Testing second-order perturbation theory for a quartic potential in two dimensions

(a) A particle in two dimensions has H = −∇² + V with V = r⁴/3 (ħ²/2m = 1). E₀ is its lowest energy. Let C be the energy through second order in P = r⁴/3 − r². First order is too high and the second-order term is negative, which suggests E₀ ≥ C. Prove or refute this.
(b) E₀ is its lowest energy with angular momentum ℓ = 1. The rest is as in (a).
(c) E₀ is its lowest energy with angular momentum ℓ = 2. The rest is as in (a).

Bounds are rounded outwards (lower ones down, upper ones up), energy variances are rounded up, and in the proof C is rounded towards E₀. Gaps and percentages come from the rounded numbers as printed.

(a) The ground state has no node, so work among radial states. Here ∇²ψ = ψ″ + ψ′/r, with weight r.

Without P the state is φ = e^(−r²/2), at energy 2. Averaging over the normalized φ², ⟨rⁿ⁺²⟩/⟨rⁿ⟩ = (n + 2)/2, so ⟨r²⟩ = 1, ⟨r⁴⟩ = 2, ⟨r⁶⟩ = 6 and ⟨r⁸⟩ = 24. Then the first order is ⟨r⁴/3 − r²⟩ = 2/3 − 1 = −1/3. The correction gφ solves −∇²g + 2rg′ = −r⁴/3 + r² − 1/3, and matching powers gives g = r²/12 − r⁴/24. The second order is
  ⟨g(P + 1/3)⟩ = ⟨−r⁸/72 + 5r⁶/72 − 7r⁴/72 + r²/36⟩ = −1/3 + 5/12 − 7/36 + 1/36 = −1/12
so C = 2 − 1/3 − 1/12 = 19/12 < 1.5834.

Let E₁ be the next level in this sector. The harmonic potential V₀ = 16r²/9 has levels eₙ = (4/3)(4n + 2). Since
  V − V₀ + 19/8 = r⁴/3 − 16r²/9 + 19/8 = (1/3)(r² − 8/3)² + 1/216 ≥ 0
min–max gives E₁ ≥ 8 − 19/8 = 45/8. If E₁ ≥ ρ, then (H − E₀)(H − ρ) ≥ 0, so a state of mean energy η < ρ and variance σ² gives Temple's bounds η − σ²/(ρ − η) ≤ E₀ ≤ η.

For ψ = φ = e^(−5r²/8), (H − 5/2)ψ = (r⁴/3 − 25r²/16)φ. Averaging over the normalized φ², ⟨rⁿ⁺²⟩/⟨rⁿ⟩ = 2(n + 2)/5, so ⟨r²⟩ = 4/5, ⟨r⁴⟩ = 32/25, ⟨r⁶⟩ = 384/125 and ⟨r⁸⟩ = 6144/625. Then
  (ψ, (H − 5/2)ψ) = ⟨r⁴/3 − 25r²/16⟩ = 32/75 − 5/4 = −247/300
  ‖(H − 5/2)ψ‖² = ⟨r⁸/9 − 25r⁶/24 + 625r⁴/256⟩ = 2048/1875 − 16/5 + 25/8 = 15259/15000
so η = 5/2 − 247/300 = 503/300 and σ² = 15259/15000 − (247/300)² < 0.34. Thus E₀ ≥ 503/300 − 0.34/(45/8 − 503/300) > 1.5905. That exceeds C, so the claim is true here. First order, the unperturbed state's mean energy, gives the better upper bound E₀ ≤ 2 − 1/3 = 5/3 < 1.6667.

So 1.5905 ≤ E₀ ≤ 1.6667, a gap of 4.7% of the zero-point energy. Numerically (uncertified) E₀ ≈ 1.62581. On the same scale the lower bound misses it by 2.2%, and the upper bounds 1.6767 and 1.6667 by 3.1% and 2.5%. C ≈ 1.58333 lies below the numerical E₀ by 2.6% of that scale.

(b) Writing ψ = re^(iθ)f(r) makes f a radial function in 4 dimensions, with ∇²f = f″ + 3f′/r and weight r³.

Without P the state is φ = e^(−r²/2), at energy 4. Averaging over the normalized φ², ⟨rⁿ⁺²⟩/⟨rⁿ⟩ = (n + 4)/2, so ⟨r²⟩ = 2, ⟨r⁴⟩ = 6, ⟨r⁶⟩ = 24 and ⟨r⁸⟩ = 120. Then the first order is ⟨r⁴/3 − r²⟩ = 2 − 2 = 0. The correction gφ solves −∇²g + 2rg′ = r² − r⁴/3, and matching powers gives g = −r⁴/24. The second order is
  ⟨gP⟩ = ⟨−r⁸/72 + r⁶/24⟩ = −5/3 + 1 = −2/3
so C = 4 − 2/3 = 10/3 < 3.3334.

For real W(r), integrating ‖f′ + Wf‖² by parts gives H = A†A + U, with A = d/dr + W and U = V + div W − W², where div W = W′ + 3W/r (it is enough to treat f that vanish near r = 0). As A†A ≥ 0, E₀ ≥ inf U, and a number lies under U if the difference can be written with no negative term. With W = br² + a, U = (1/3 − b²)r⁴ − 2abr² + 5br − a² + 3a/r, and inf U is largest near a = 0.582 and b = 0.568. For W = 9r²/16 + 9/16,
  div W = 45r/16 + 27/(16r) and W² = 81r⁴/256 + 81r²/128 + 81/256
  U = 13r⁴/768 − 81r²/128 + 45r/16 − 81/256 + 27/(16r)
  r(U − 57/16) = 13r⁵/768 − 81r³/128 + 45r²/16 − 993r/256 + 27/16 = (r − 1)²[(r − 3)²(13r/768 + 13/96) + 5r/64 + 45/256] + (169/768)(r − 15/13)² ≥ 0
so E₀ ≥ 57/16 = 3.5625. That exceeds C, so the claim is true here.

Upper bound. The mean energy of any trial state is at least E₀. The state f = e^(−ar²/2) has ⟨rⁿ⁺²⟩/⟨rⁿ⟩ = (n + 4)/(2a), and kinetic energy 2a. So ⟨H⟩ = 2a + 2/a², which has a minimum near a = 1.26, and a = 4/3 gives E₀ ≤ 8/3 + 9/8 = 91/24 < 3.7917.

A more flexible state does better. Take f = (1 + 5r²/12)φ with φ = e^(−5r²/6), so that f′/φ = −25r³/36 − 5r/6. Averaging over the normalized φ², ⟨rⁿ⁺²⟩/⟨rⁿ⟩ = 3(n + 4)/10, so ⟨r²⟩ = 6/5, ⟨r⁴⟩ = 54/25, ⟨r⁶⟩ = 648/125 and ⟨r⁸⟩ = 1944/125. Then
  norm = ⟨25r⁴/144 + 5r²/6 + 1⟩ = 3/8 + 1 + 1 = 19/8
  kinetic = ⟨625r⁶/1296 + 125r⁴/108 + 25r²/36⟩ = 5/2 + 5/2 + 5/6 = 35/6
  potential = ⟨25r⁸/432 + 5r⁶/18 + r⁴/3⟩ = 9/10 + 36/25 + 18/25 = 153/50
and E₀ ≤ (35/6 + 153/50)/(19/8) = 5336/1425 < 3.7446.

So 3.5625 ≤ E₀ ≤ 3.7446, a gap of 4.9% of the height above the bottom of the well. Numerically (uncertified) E₀ ≈ 3.74015. On the same scale the lower bound misses it by 4.7%, and the upper bounds 3.7917 and 3.7446 by 1.4% and 0.12%. C ≈ 3.33333 lies below the numerical E₀ by 11% of that scale.

(c) Writing ψ = r²e^(2iθ)f(r) makes f a radial function in 6 dimensions, with ∇²f = f″ + 5f′/r and weight r⁵.

Without P the state is φ = e^(−r²/2), at energy 6. Averaging over the normalized φ², ⟨rⁿ⁺²⟩/⟨rⁿ⟩ = (n + 6)/2, so ⟨r²⟩ = 3, ⟨r⁴⟩ = 12, ⟨r⁶⟩ = 60 and ⟨r⁸⟩ = 360. Then the first order is ⟨r⁴/3 − r²⟩ = 4 − 3 = 1. The correction gφ solves −∇²g + 2rg′ = −r⁴/3 + r² + 1, and matching powers gives g = −r⁴/24 − r²/12. The second order is
  ⟨g(P − 1)⟩ = ⟨−r⁸/72 + r⁶/72 + r⁴/8 + r²/12⟩ = −5 + 5/6 + 3/2 + 1/4 = −29/12
so C = 6 + 1 − 29/12 = 55/12 < 4.59.

For real W(r), integrating ‖f′ + Wf‖² by parts gives H = A†A + U, with A = d/dr + W and U = V + div W − W², where div W = W′ + 5W/r (it is enough to treat f that vanish near r = 0). With W = ar, U = r⁴/3 − a²r² + 6a, and inf U is largest near a = 1.26. For W = 4r/3,
  div W = 8 and W² = 16r²/9
  U = r⁴/3 − 16r²/9 + 8
  U − 45/8 = r⁴/3 − 16r²/9 + 19/8 = (1/3)(r² − 8/3)² + 1/216 ≥ 0
so E₀ ≥ 45/8 > 5.62. That exceeds C, so the claim is true here.

Upper bound. The state f = e^(−ar²/2) has ⟨rⁿ⁺²⟩/⟨rⁿ⟩ = (n + 6)/(2a), and kinetic energy 3a. So ⟨H⟩ = 3a + 4/a², which has a minimum near a = 1.39, and a = 4/3 gives E₀ ≤ 4 + 9/4 = 25/4 = 6.25.

A more flexible state does better. Take f = (1 + 3r²/5)φ with φ = e^(−9r²/10), so that f′/φ = −27r³/25 − 3r/5. Averaging over the normalized φ², ⟨rⁿ⁺²⟩/⟨rⁿ⟩ = 5(n + 6)/18, so ⟨r²⟩ = 5/3, ⟨r⁴⟩ = 100/27, ⟨r⁶⟩ = 2500/243 and ⟨r⁸⟩ = 25000/729. Then
  norm = ⟨9r⁴/25 + 6r²/5 + 1⟩ = 4/3 + 2 + 1 = 13/3
  kinetic = ⟨729r⁶/625 + 162r⁴/125 + 9r²/25⟩ = 12 + 24/5 + 3/5 = 87/5
  potential = ⟨3r⁸/25 + 2r⁶/5 + r⁴/3⟩ = 1000/243 + 1000/243 + 100/81 = 2300/243
and E₀ ≤ (87/5 + 2300/243)/(13/3) = 32641/5265 < 6.20.

So 5.62 ≤ E₀ ≤ 6.20, a gap of 9.4% of the height above the bottom of the well. Numerically (uncertified) E₀ ≈ 6.190. On the same scale the lower bound misses it by 9.2%, and the upper bounds 6.25 and 6.20 by 0.97% and 0.16%. C ≈ 4.583 lies below the numerical E₀ by 26% of that scale.